Density-matrix bounds for diboron dioxide (OBBO) as O1–B1–B2 bends, (8e, 8o)

The model geometry is linear, with these bond lengths in Å: B1–O1, B2–O2 1.20; B1–B2 1.65. From there the angle O1–B1–B2 is set to θ = 90°, 105°, 120°, 135°, 150°, 165° and 180°, the two arms turning rigidly. At each point H is the Coulomb Hamiltonian of 8 electrons in the 8 natural orbitals of a ¹A′ CASSCF/cc-pVDZ solution, with 9 inner orbitals (9 a′) kept full. This finite model is defined by its integrals in double precision, and its lower bounds say nothing about the continuum.

Orbitals at 165° (Cs labels; main atomic weights):
1 (a″): π(B–O, B–B); O2 2p 37%, O1 2p 32%, B2 2p 16%
2 (a′): in-plane π(B–O, B–B); O2 2p 48%, O1 2p 21%, B2 2p 19%
3 (a″): π(B–O); O1 2p 42%, O2 2p 37%
4 (a′): in-plane π(B1–O1); O1 2p 52%, O2 2p 26%
5 (a′): mixed; B1 2p 34%, B2 2p 29%, O1 2p 15%
6 (a″): mixed π; B1 2p 32%, B2 2p 31%, O1 2p 14%
7 (a′): in-plane π*(B–O, B–B); B2 2p 37%, B1 2p 31%, non-valence 13%
8 (a″): π*(B–O, B–B); B2 2p 35%, B1 2p 34%, non-valence 13%

E(θ) is H's lowest singlet eigenvalue, in millihartree (mEh) from −199.193 hartree. The correlation energy will mean its depth below the restricted Hartree–Fock solution of H that is reached from Φ, the closed-shell determinant of these orbitals with most weight in that state. How do the lower bounds hold up along this path, and do MP2 or coupled cluster fall below them?

Energy bounds are rounded outwards (lower ones down, upper ones up), and MP2, CCSD and CCSD(T) energies towards E. The bounds' gaps, and the percentages that follow, come from the printed numbers.

⟨H⟩ is linear in the one- and two-electron density matrices (the moments), so its minimum under conditions that every state obeys is a lower bound, here certified in interval arithmetic. The minimizing moments are called the optimum. With annihilators a, occupations n = a†a and their total N, ⟨B†B⟩ ≥ 0 for any linear combination B of monomials aa (D), a†a† (Q) or a†a (G). For aaa (T1) or a†aa (T2), the three-electron terms cancel in ⟨B†B + BB†⟩ ≥ 0. The moments are spin-invariant, and obey the sum rules ⟨X(N − 8)⟩ = ⟨XS_z⟩ = 0 for X = 1 or a†a.

Full CI gives the trial state Ψ (¹A′), which is numerically exact, so the gaps below are the lower bounds' own slack.
θ | natural occupations | weight of Φ | correlation energy | E ≤
90° | 1.96 1.96 1.95 1.92 0.08 0.06 0.04 0.03 | 0.90 | 154 | −66.536
105° | 1.96 1.96 1.95 1.92 0.08 0.06 0.04 0.04 | 0.90 | 156 | −91.796
120° | 1.96 1.96 1.95 1.93 0.07 0.06 0.04 0.04 | 0.90 | 155 | −113.382
135° | 1.96 1.96 1.95 1.94 0.06 0.06 0.04 0.04 | 0.91 | 153 | −130.432
150° | 1.96 1.95 1.95 1.95 0.06 0.06 0.04 0.04 | 0.91 | 151 | −142.688
165° | 1.96 1.96 1.95 1.95 0.06 0.06 0.04 0.04 | 0.91 | 150 | −149.984
180° | 1.96 1.96 1.95 1.95 0.06 0.06 0.04 0.04 | 0.91 | 149 | −152.378

Lower bounds, with each gap as a share of the correlation energy:
θ | DQ | DQG | DQG+T1 | DQG+T1+T2
90° | −1654 (1031%) | −74.10 (4.9%) | −70.54 (2.6%) | −67.675 (0.74%)
105° | −1819 (1107%) | −98.23 (4.1%) | −95.72 (2.5%) | −92.991 (0.77%)
120° | −1962 (1193%) | −119.27 (3.8%) | −117.23 (2.5%) | −114.599 (0.79%)
135° | −2065 (1264%) | −136.01 (3.6%) | −134.18 (2.4%) | −131.645 (0.79%)
150° | −2125 (1313%) | −148.09 (3.6%) | −146.36 (2.4%) | −143.878 (0.79%)
165° | −2153 (1335%) | −155.32 (3.6%) | −153.61 (2.4%) | −151.147 (0.78%)
180° | −2160 (1347%) | −157.70 (3.6%) | −155.99 (2.4%) | −153.528 (0.77%)
mean seconds | 0.3 | 0.5 | 1.3 | 8.9

Next is the DQG optimum, uncertified. An eigenvalue is the least value of a condition's mean square over B with coefficients of norm 1 (– if above −10⁻⁵).
θ | DQG gap | largest difference from Ψ's occupations | T1 eigenvalue | T2 eigenvalue | gap closed by T1
90° | 7.564 | 0.0096 | −0.011 | −0.020 | 47%
105° | 6.434 | 0.0089 | −0.011 | −0.015 | 39%
120° | 5.888 | 0.0082 | −0.0090 | −0.012 | 35%
135° | 5.578 | 0.0078 | −0.0073 | −0.0099 | 33%
150° | 5.402 | 0.0076 | −0.0061 | −0.0095 | 32%
165° | 5.336 | 0.0075 | −0.0056 | −0.0095 | 32%
180° | 5.322 | 0.0074 | −0.0055 | −0.0094 | 32%

At 90°, where the DQG gap is largest in mEh, Ψ has the leading weights |22220000⟩ 0.901, |22202000⟩ 0.024, |21120101⟩ 0.0094 (digits are occupations of that point's natural orbitals, in order). The DQG optimum violates T1, for example on orbitals 1 [in-plane π(B2–O2)], 4 [in-plane π(B1–O1)] and 7 [in-plane π*(B2–O2)]. For B = a₇↑a₄↑a₁↑ (braces are anticommutators), {B†, B} = n₁↑n₄↑n₇↑ + (1−n₁↑)(1−n₄↑)(1−n₇↑) = 1 − n₁↑ − n₄↑ − n₇↑ + n₁↑n₄↑ + n₁↑n₇↑ + n₄↑n₇↑ has the mean 0.001 in Ψ, but −0.003 in that optimum. Alone, this inequality gives E ≥ −74.06, closing 0.5% of the gap.

That optimum also violates T2, for example on orbitals 1 [in-plane π(B2–O2)], 5 [in-plane π*(B1–O1)] and 7 [in-plane π*(B2–O2)]. Take B₁ = a†₅↓a₇↓a₁↑ and B₂ = a†₅↑a₇↑a₁↑.
rounded mean of | Ψ | DQG
{B₁†, B₁} = n₁↑(1−n₅↓)n₇↓ + (1−n₁↑)n₅↓(1−n₇↓) = n₅↓ − n₁↑n₅↓ + n₁↑n₇↓ − n₅↓n₇↓ | 0.0096 | 0.0017
{B₂†, B₂} = n₁↑(1−n₅↑)n₇↑ + (1−n₁↑)n₅↑(1−n₇↑) | 0.0023 | −0.0008
{B₁†, B₂} = −[n₁↑ + (1−n₁↑)]a†₅↑a†₇↓a₇↑a₅↓ = −a†₅↑a†₇↓a₇↑a₅↓ | 0.0004 | −0.0040
The last column's −0.0008 for B₂ is already impossible, and the cross term makes it worse. For B = B₁ + B₂, ⟨B†B + BB†⟩ = 0.0017 − 0.0008 − 2×0.0040 = −0.0071, against 0.0127 in Ψ. Alone, this 2×2 block gives E ≥ −74.06, closing 0.5% of the gap.

At 165°, Ψ has the leading weights |22220000⟩ 0.910, |12120101⟩ 0.011, |21211010⟩ 0.010. The DQG optimum violates T2, for example on orbitals 1 [π(B–O, B–B)], 3 [π(B–O)], 6 [mixed π], 7 [in-plane π*(B–O, B–B)] and 8 [π*(B–O, B–B)]. Take B₁ = a†₇↑a₆↑a₃↑ and B₂ = a†₇↑a₈↑a₁↑.
rounded mean of | Ψ | DQG
{B₁†, B₁} = n₃↑n₆↑(1−n₇↑) + (1−n₃↑)(1−n₆↑)n₇↑ = n₇↑ + n₃↑n₆↑ − n₃↑n₇↑ − n₆↑n₇↑ | 0.0137 | 0.0150
{B₂†, B₂} = n₁↑(1−n₇↑)n₈↑ + (1−n₁↑)n₇↑(1−n₈↑) | 0.0104 | 0.0063
{B₁†, B₂} = [(1−n₇↑) + n₇↑]a†₃↑a†₆↑a₈↑a₁↑ = a†₃↑a†₆↑a₈↑a₁↑ | −0.0110 | −0.0108
In the last column the cross term's size exceeds the Cauchy–Schwarz limit √(0.0150×0.0063) = 0.0097. For B = B₁ + 2B₂, ⟨B†B + BB†⟩ = 0.0150 + 4×0.0063 − 4×0.0108 = −0.0030, against 0.0113 in Ψ. Alone, this 2×2 block gives E ≥ −155.29, closing 0.6% of the gap.

That optimum also violates T1, for example on orbitals 3 [π(B–O)], 6 [mixed π] and 8 [π*(B–O, B–B)]. For B = a₈↑a₆↑a₃↑, {B†, B} = n₃↑n₆↑n₈↑ + (1−n₃↑)(1−n₆↑)(1−n₈↑) = 1 − n₃↑ − n₆↑ − n₈↑ + n₃↑n₆↑ + n₃↑n₈↑ + n₆↑n₈↑ has the mean 0.0006 in Ψ, but −0.0015 in that optimum. Alone, this inequality gives E ≥ −155.30, closing 0.4% of the gap.

At 180°, Ψ has the leading weights |22220000⟩ 0.911, |12121010⟩ 0.011, |21210101⟩ 0.011. The DQG optimum violates T1, for example on orbitals 3 [π(B–O)], 5 [mixed π] and 7 [π*(B–O, B–B)]. For B = a₇↑a₅↑a₃↑, {B†, B} = n₃↑n₅↑n₇↑ + (1−n₃↑)(1−n₅↑)(1−n₇↑) = 1 − n₃↑ − n₅↑ − n₇↑ + n₃↑n₅↑ + n₃↑n₇↑ + n₅↑n₇↑ has the mean 0.0006 in Ψ, but −0.0014 in that optimum. Alone, this inequality gives E ≥ −157.68, closing 0.4% of the gap.

MP2, CCSD (iterated from the CISD amplitudes) and CCSD(T) are floating-point values for the same H, on the restricted Hartree–Fock solution that Φ relaxes to.
θ | HOMO–LUMO gap (hartree) | MP2 | CCSD | CCSD(T)
90° | 0.68 | −45.6 | −64.1 | −65.47
105° | 0.71 | −71.1 | −89.2 | −90.69
120° | 0.76 | −93.3 | −110.8 | −112.30
135° | 0.79 | −110.8 | −128.0 | −129.38
150° | 0.81 | −123.6 | −140.3 | −141.66
165° | 0.82 | −131.3 | −147.7 | −148.98
180° | 0.83 | −133.8 | −150.1 | −151.38
All the values shown lie above the upper bounds, and so above E.

One point's lower bound and another's upper bound enclose E(90°) − E(180°), which the trial energies put at 85.842.
conditions | at least | at most | width over that
DQG | −74.10 − (−152.378) = 78.278 | −66.536 − (−157.70) = 91.164 | 15%
DQG+T1 | −70.54 − (−152.378) = 81.838 | −66.536 − (−155.99) = 89.454 | 8.9%
DQG+T1+T2 | −67.675 − (−152.378) = 84.703 | −66.536 − (−153.528) = 86.992 | 2.7%
DQG+T1+T2 proves that 180° is the lowest of these points in this orbital space, whereas DQG+T1 cannot rule out 165°.